Bounds on the magnetization curve of the spin-1/2 Heisenberg antiferromagnet on a partly triangle-decorated deltoidal trihexagonal lattice, J = (1, 1, 2/3, 1/3)

Spins 1/2 sit on the infinite deltoidal trihexagonal lattice with an extra site joined to both ends of each bond of one kind. Its 2D cell has twelve sites (A1 to A3, B, C1, C2, D1 to D6), and B(−1,1) is B shifted by (−1,1) cells. Each cell's 24 bonds form four symmetry classes:
class 1, J₁ = 1: A1–B, A1–B(−1,1), A2–B, A2–B(0,1), A3–B, A3–B(−1,0) (original bonds, making a connected net)
class 2, J₂ = 1: A1–C1, A1–C2, A2–C1(1,0), A2–C2, A3–C1, A3–C2(0,−1) (original bonds, making a connected net)
class 3, J₃ = 2/3: A1–D4, A1–D6, A2–D3, A2–D5(1,0), A3–D1, A3–D2 (making three-site paths)
class 4, J₄ = 1/3: C1–D2, C1–D5, C1–D6, C2–D1(0,1), C2–D3, C2–D4 (making three-arm stars)
H = Σ J Sᵢ·Sⱼ − h Σ Sᶻᵢ counts each bond once, with ħ = 1. Bound the ground-state energy per site e at every h ≥ 0, and the field h* at which all spins become polarized.

Decimal bounds and ranges are rounded outwards (lower ends down, upper ends up). Gaps and the trial energy's size come from the rounded bounds.

Let c₁, c₂, c₃, c₄ be the mean of ⟨S·S⟩ over each class, and m that of ⟨Sᶻ⟩, which by site letter is m = (1/4)m(A) + (1/12)m(B) + (1/6)m(C) + (1/2)m(D). Then e = (1/2)c₁ + (1/2)c₂ + (1/3)c₃ + (1/6)c₄ − hm. A piece with total spin T has Tᶻ ≤ T, so any rising line under its levels, plotted against T, is an operator inequality in Tᶻ. Averaged over the piece's symmetry copies, it holds for these means in any state. S₁, S₂, … are a piece's spins as listed, and a sum of spins shares its letter with its quantum number.

The bond A1–B has levels −3/4, 1/4 at T = 0, 1, so c₁ ≥ max[−3/4, m(A) + m(B) − 3/4].
The bond A1–C1 likewise gives c₂ ≥ max[−3/4, m(A) + m(C) − 3/4].
The bond A1–D4 likewise gives c₃ ≥ max[−3/4, m(A) + m(D) − 3/4].
The bond C1–D2 likewise gives c₄ ≥ max[−3/4, m(C) + m(D) − 3/4].
(a) On the four-arm star {A1, B, C1, C2, B(−1,1)}, K = S₂+S₃+S₄+S₅ and T = S₁+K give S₁·K = (1/2)T(T+1) − (1/2)K(K+1) − 3/8. Its lowest level for each T is −1, −3/2, 1 at T = 1/2, 3/2, 5/2, and Tᶻ averages to m(A) + 2m(B) + 2m(C). So
  2c₁ + 2c₂ ≥ max[−3/2, (5/2)m(A) + 5m(B) + 5m(C) − 21/4].
(b) On the triangle {A3, C1, D2}, T = S₁+S₂+S₃ gives S₁·S₂ + S₁·S₃ + S₂·S₃ = (1/2)T(T+1) − 9/8. Its lowest level for each T is −3/4, 3/4 at T = 1/2, 3/2, and Tᶻ averages to m(A) + m(C) + m(D). So
  c₂ + c₃ + c₄ ≥ max[−3/4, (3/2)m(A) + (3/2)m(C) + (3/2)m(D) − 3/2].
(c) On the six-arm star {B, A1, A2, A3, A2(0,−1), A3(1,0), A1(1,−1)}, K = S₂+…+S₇ and T = S₁+K give S₁·K = (1/2)T(T+1) − (1/2)K(K+1) − 3/8. Its lowest level for each T is −1, −3/2, −2, 3/2 at T = 1/2, 3/2, 5/2, 7/2, and Tᶻ averages to 6m(A) + m(B). So
  6c₁ ≥ max[−2, 21m(A) + (7/2)m(B) − 43/4].
(d) On the three-arm star {A1, B, D4, D6}, K = S₂+S₃+S₄ and T = S₁+K give S₁·K = (1/2)T(T+1) − (1/2)K(K+1) − 3/8. Its lowest level for each T is −3/4, −5/4, 3/4 at T = 0, 1, 2, and Tᶻ averages to m(A) + m(B) + 2m(D). So
  c₁ + 2c₃ ≥ max[−5/4, 2m(A) + 2m(B) + 4m(D) − 13/4].

Minimizing e under these, with c₁ ≤ 1/4, c₂ ≤ 1/4, c₃ ≤ 1/4, c₄ ≤ 1/4, |m(A)| ≤ 1/2, |m(B)| ≤ 1/2, |m(C)| ≤ 1/2 and |m(D)| ≤ 1/2, gives a broken line:
h | optimal c₁, c₂, c₃, c₄ | optimal m(A), m(B), m(C), m(D) | e ≥
0 to 3/2 | −1/3, −5/12, −11/24, 1/8 | −5/24, 5/24, 5/24, 1/2 | −73/144 − (1/4)h
3/2 to 12/7 | −1/3, −5/12, −11/24, 1/4 | −5/24, 5/24, 7/24, 1/2 | −35/72 − (19/72)h
12/7 to 2 | −1/3, −5/12, −1/12, 1/4 | 1/6, 5/24, 1/6, 1/2 | −13/36 − (97/288)h
2 to 7/2 | −1/3, −5/12, −1/24, 5/24 | 5/24, 5/24, 1/8, 1/2 | −17/48 − (49/144)h
7/2 to 4 | −1/3, −1/3, −1/24, 1/4 | 5/24, 5/24, 5/24, 1/2 | −11/36 − (17/48)h
4 to 50/9 | −1/3, 1/6, 5/24, 1/4 | 5/12, 0, 1/2, 1/2 | 1/36 − (7/16)h
above 50/9 | 1/4, 1/4, 1/4, 1/4 | 1/2, 1/2, 1/2, 1/2 | 3/8 − (1/2)h
As e is concave in h, and its slope is at least −1/2, only the corners need proof, each by a positive combination of the inequalities. For example:
  h = 0: e = (1/3)(c₁ + c₂) + (1/6)(c₂ + c₃ + c₄) + (1/12)c₁ + (1/12)(c₁ + 2c₃) ≥ −1/4 − 1/8 − 1/36 − 5/48 = −73/144
  h = 2: e = (5/12)(−m(D)) + (1/12)(c₂ − m(A) − m(C)) + (1/4)(c₁ + c₂) + (1/12)(2c₂ + 2c₃ + 2c₄ − 3m(A) − 3m(C) − 3m(D)) + (1/6)c₁ + (1/12)(c₁ + 2c₃ − 2m(A) − 2m(B) − 4m(D)) ≥ −5/24 − 1/16 − 3/16 − 1/4 − 1/18 − 13/48 = −149/144
  h = 50/9: e = (7/27)(−m(C)) + (41/18)(−m(D)) + (37/90)(c₁ − m(A) − m(B)) + (1/6)(c₂ − m(A) − m(C)) + (1/6)(−c₄) + (1/6)(2c₂ + 2c₃ + 2c₄ − 3m(A) − 3m(C) − 3m(D)) + (1/135)(12c₁ − 42m(A) − 7m(B)) ≥ −7/54 − 41/36 − 37/120 − 1/8 − 1/24 − 1/2 − 43/270 = −173/72

Trial states give upper bounds. In the cone state the spins have azimuth 0° at A1, 0° at A2, 0° at A3, 180° at B, 180° at C1, 180° at C2, 180° at D1, 180° at D2, 180° at D3, 180° at D4, 180° at D5, 180° at D6 in every cell, and one polar angle θ. So e ≤ −(7/24) sin²θ + (3/8) cos²θ − (1/2)h cos θ, which is least at cos θ = (3/8)h, up to 1.
State 1 has A1 and A2 down and the rest up: c₁ = −1/12, c₂ = −1/12, c₃ = −1/12, c₄ = 1/4 and m = 1/3, so e ≤ −5/72 − (1/3)h.
State 2 has B down and the rest up: c₁ = −1/4, c₂ = 1/4, c₃ = 1/4, c₄ = 1/4 and m = 5/12, so e ≤ 1/8 − (5/12)h.
State 3 has all spins up: c₁ = 1/4, c₂ = 1/4, c₃ = 1/4, c₄ = 1/4 and m = 1/2, so e ≤ 3/8 − (1/2)h.

The pieces are added one at a time below. Gaps are relative to 0.291, the size of the trial energy at h = 0. The last column is what the inequalities allow once e is at most the trial energy, before that is rounded.
h | e ≥ from bonds | with (a) | with (b) | with (c) | with (d) | e ≤ | gap | m over its saturated value
0 | −1.125 | −0.750 | −0.625 | −0.528 | −0.507 | −0.291 (cone) | 74% | ≤ 0.72
1 | −1.209 | −0.834 | −0.834 | −0.792 | −0.757 | −0.402 (state 1) | 122% | ≤ 0.88
2 | −1.459 | −1.125 | −1.105 | −1.070 | −1.035 | −0.736 (state 1) | 103% | 0.22 to 0.94
3 | −1.709 | −1.480 | −1.417 | −1.382 | −1.375 | −1.125 (state 3) | 86% | 0.41 to 1.00
4 | −1.959 | −1.834 | −1.792 | −1.723 | −1.723 | −1.625 (state 3) | 34% | 0.60 to 1.00
5 | −2.209 | −2.209 | −2.209 | −2.160 | −2.160 | −2.125 (state 3) | 12% | 0.80 to 1.00

Above h = 50/9 the lower bound equals the polarized state's energy, so h* ≤ 50/9. The cone is lower than that state up to h = 8/3. Small tilts εu, with u = −2, −2, −2, 3, 1, 1, 0, 0, 0, 0, 0, 0 on A1, A2, A3, B, C1, C2, D1, D2, D3, D4, D5, D6, do better. As Σ(uᵢ − uⱼ)² is 150, 54, 24 and 6 by class, they change a cell's energy by ε²/2 times hΣSᵢuᵢ² − ΣJSᵢSⱼ(uᵢ − uⱼ)² = (23/2)h − 111/2, which is negative for h < 111/23. So 4.826 ≤ h* ≤ 5.556.